Low levels of a sum of two powers, bounded by tangent power laws

In the continuum in three dimensions, H = −∇² + V(r) (ħ = 1, mass ½), with V(r) = r − 15/√r. A level (n,ℓ) has n radial nodes and angular momentum ℓ. Bound (0,0), (0,1), (1,0), (0,2), (0,3), (2,0), (1,2), (0,4) and (1,3), with errors relative to each level's kinetic energy.

Bounds are rounded outwards (lower ones down, upper ones up). Errors and gaps come from the printed numbers.

Here V′ = 7.5/r^(3/2) + 1 is positive, and V″ = −11.25/r^(5/2). If V is a convex function of h(r), each tangent c + a h lies below V and bounds every level from below, by min–max. Concavity gives upper bounds. Any contact radius t is valid. The tables round the best t, and give the tangent's a and c, the level in the potential a h, and the bound that results. Errors are measured from the middle of the node count's intervals, in the last table.

For h = −1/r, rV″ + 2V′ = 3.75/r^(3/2) + 2 is positive, so V is convex in h. Then a = 7.5√t + t² and c = 2t − 7.5/√t. The Coulomb levels give E ≥ c − 0.25a²/N², with N = n + ℓ + 1. This is best where t³V′ = 7.5t^(3/2) + t³ equals 2N².
level | N | t | a | c | level of a h | lower | error
(0,0) | 1 | 0.41 | 4.9704 | −10.893 | −6.176 | −17.07 | 25%
(0,1) | 2 | 0.96 | 8.270 | −5.735 | −4.275 | −10.01 | 15%
(1,0) | 2 | 0.96 | 8.270 | −5.735 | −4.275 | −10.01 | 45%
(0,2) | 3 | 1.54 | 11.679 | −2.964 | −3.789 | −6.76 | 11%
(0,3) | 4 | 2.1 | 15.2785 | −0.975 | −3.647 | −4.63 | 9.8%
(2,0) | 3 | 1.54 | 11.679 | −2.964 | −3.789 | −6.76 | 54%
(1,2) | 4 | 2.1 | 15.2785 | −0.975 | −3.647 | −4.63 | 28%
(0,4) | 5 | 2.6 | 18.8534 | 0.549 | −3.555 | −3.01 | 8.5%
(1,3) | 5 | 2.6 | 18.8534 | 0.549 | −3.555 | −3.01 | 24%

For h = r², rV″ − V′ = −18.75/r^(3/2) − 1 is negative, so V is concave in h. Then a = 3.75/t^(5/2) + 0.5/t and c = 0.5t − 18.75/√t. The oscillator gives E ≤ c + M√a, with M = 4n + 2ℓ + 3. This is best where t³V′ = 7.5t^(3/2) + t³ equals 0.5M².
level | M | t | a | c | level of a h | upper | error
(0,0) | 3 | 0.68 | 10.57 | −22.398 | 9.753 | −12.64 | 51%
(0,1) | 5 | 1.25 | 2.5466 | −16.146 | 7.979 | −8.16 | 29%
(1,0) | 7 | 1.82 | 1.114 | −12.988 | 7.388 | −5.60 | 60%
(0,2) | 7 | 1.82 | 1.114 | −12.988 | 7.388 | −5.60 | 19%
(0,3) | 9 | 2.4 | 0.62858 | −10.903 | 7.135 | −3.76 | 14%
(2,0) | 11 | 2.9 | 0.4343 | −9.560 | 7.249 | −2.31 | 58%
(1,2) | 11 | 2.9 | 0.4343 | −9.560 | 7.249 | −2.31 | 33%
(0,4) | 11 | 2.9 | 0.4343 | −9.560 | 7.249 | −2.31 | 10%
(1,3) | 13 | 3.4 | 0.3230 | −8.469 | 7.388 | −1.08 | 26%

For h = −1/√r, rV″ + 3V′/2 = 1.5 is positive, so V is convex in h. Then a = 15 + 2t^(3/2) and c = 3t. By scaling, E ≥ c + ε a^(4/3), where ε is a node-count bound for −∇² − 1/√r.
level | ε | t | a | c | level of a h | lower | error
(0,0) | −0.43805 | 0.47 | 15.6444 | 1.410 | −17.140 | −15.73 | 2.2%
(0,1) | −0.28662 | 1.03 | 17.091 | 3.090 | −12.618 | −9.53 | 3.4%
(1,0) | −0.26321 | 1.2 | 17.6291 | 3.600 | −12.077 | −8.48 | 8.3%
(0,2) | −0.22151 | 1.61 | 19.086 | 4.830 | −11.298 | −6.47 | 3.9%
(0,3) | −0.18401 | 2.2 | 21.526 | 6.600 | −11.019 | −4.42 | 4.1%
(2,0) | −0.19756 | 1.93 | 20.362 | 5.790 | −10.985 | −5.20 | 15%
(1,2) | −0.17682 | 2.3 | 21.976 | 6.900 | −10.884 | −3.99 | 11%
(0,4) | −0.15918 | 2.7 | 23.873 | 8.100 | −10.942 | −2.85 | 4.2%
(1,3) | −0.15424 | 2.8 | 24.371 | 8.400 | −10.898 | −2.50 | 11%

For h = r, V″ = −11.25/r^(5/2) is negative, so V is concave in h. Then a = 7.5/t^(3/2) + 1 and c = −22.5/√t. By scaling, E ≤ c + ε a^(2/3), where ε is a node-count bound for −∇² + r.
level | ε | t | a | c | level of a h | upper | error
(0,0) | 2.3382 | 0.61 | 16.742 | −28.808 | 15.302 | −13.50 | 36%
(0,1) | 3.3613 | 1.18 | 6.8511 | −20.713 | 12.125 | −8.58 | 19%
(1,0) | 4.088 | 1.64 | 4.57105 | −17.5695 | 11.2596 | −6.30 | 43%
(0,2) | 4.2482 | 1.75 | 4.2397 | −17.008 | 11.128 | −5.88 | 11%
(0,3) | 5.051 | 2.3 | 3.1502 | −14.836 | 10.854 | −3.98 | 7.8%
(2,0) | 5.5206 | 2.6 | 2.7890 | −13.954 | 10.938 | −3.01 | 40%
(1,2) | 5.6298 | 2.7 | 2.6905 | −13.693 | 10.891 | −2.80 | 20%
(0,4) | 5.7945 | 2.8 | 2.60075 | −13.446 | 10.958 | −2.48 | 5.8%
(1,3) | 6.3322 | 3.2 | 2.3102 | −12.578 | 11.066 | −1.51 | 15%

A validated node count gives the true levels. They are shown with the gap between the best bounds above, the uncertified kinetic energy and mean radius, and the local power 1 + rV″/V′ there:
level | E between | envelope gap | ⟨T⟩ | ⟨r⟩ | power
(0,0) | −15.606 and −15.605 | 39% | 5.79 | 0.588 | −0.41
(0,1) | −9.385 and −9.384 | 22% | 4.29 | 1.16 | −0.29
(1,0) | −8.128 and −8.127 | 52% | 4.23 | 1.52 | −0.20
(0,2) | −6.320 and −6.319 | 15% | 3.84 | 1.73 | −0.15
(0,3) | −4.269 and −4.268 | 12% | 3.70 | 2.28 | −0.03
(2,0) | −4.611 and −4.610 | 55% | 3.98 | 2.45 | 0.01
(1,2) | −3.569 and −3.568 | 31% | 3.83 | 2.64 | 0.05
(0,4) | −2.695 and −2.694 | 10% | 3.70 | 2.80 | 0.08
(1,3) | −2.079 and −2.078 | 26% | 3.84 | 3.14 | 0.14

Of the eight steps between these levels in order of energy, the envelopes prove (0,0) < (0,1), (0,1) < (1,0) and (0,2) < (2,0). Convexity in −1/r itself (Baumgartner–Grosse–Martin) puts (1,0) above (0,1), (1,2) above (0,3) and (1,3) above (0,4), in fact by 1.3, 0.70 and 0.62. Concavity in r² puts (1,0) below (0,2), (2,0) below (1,2) and (1,2) below (0,4), in fact by 1.8, 1.0 and 0.87.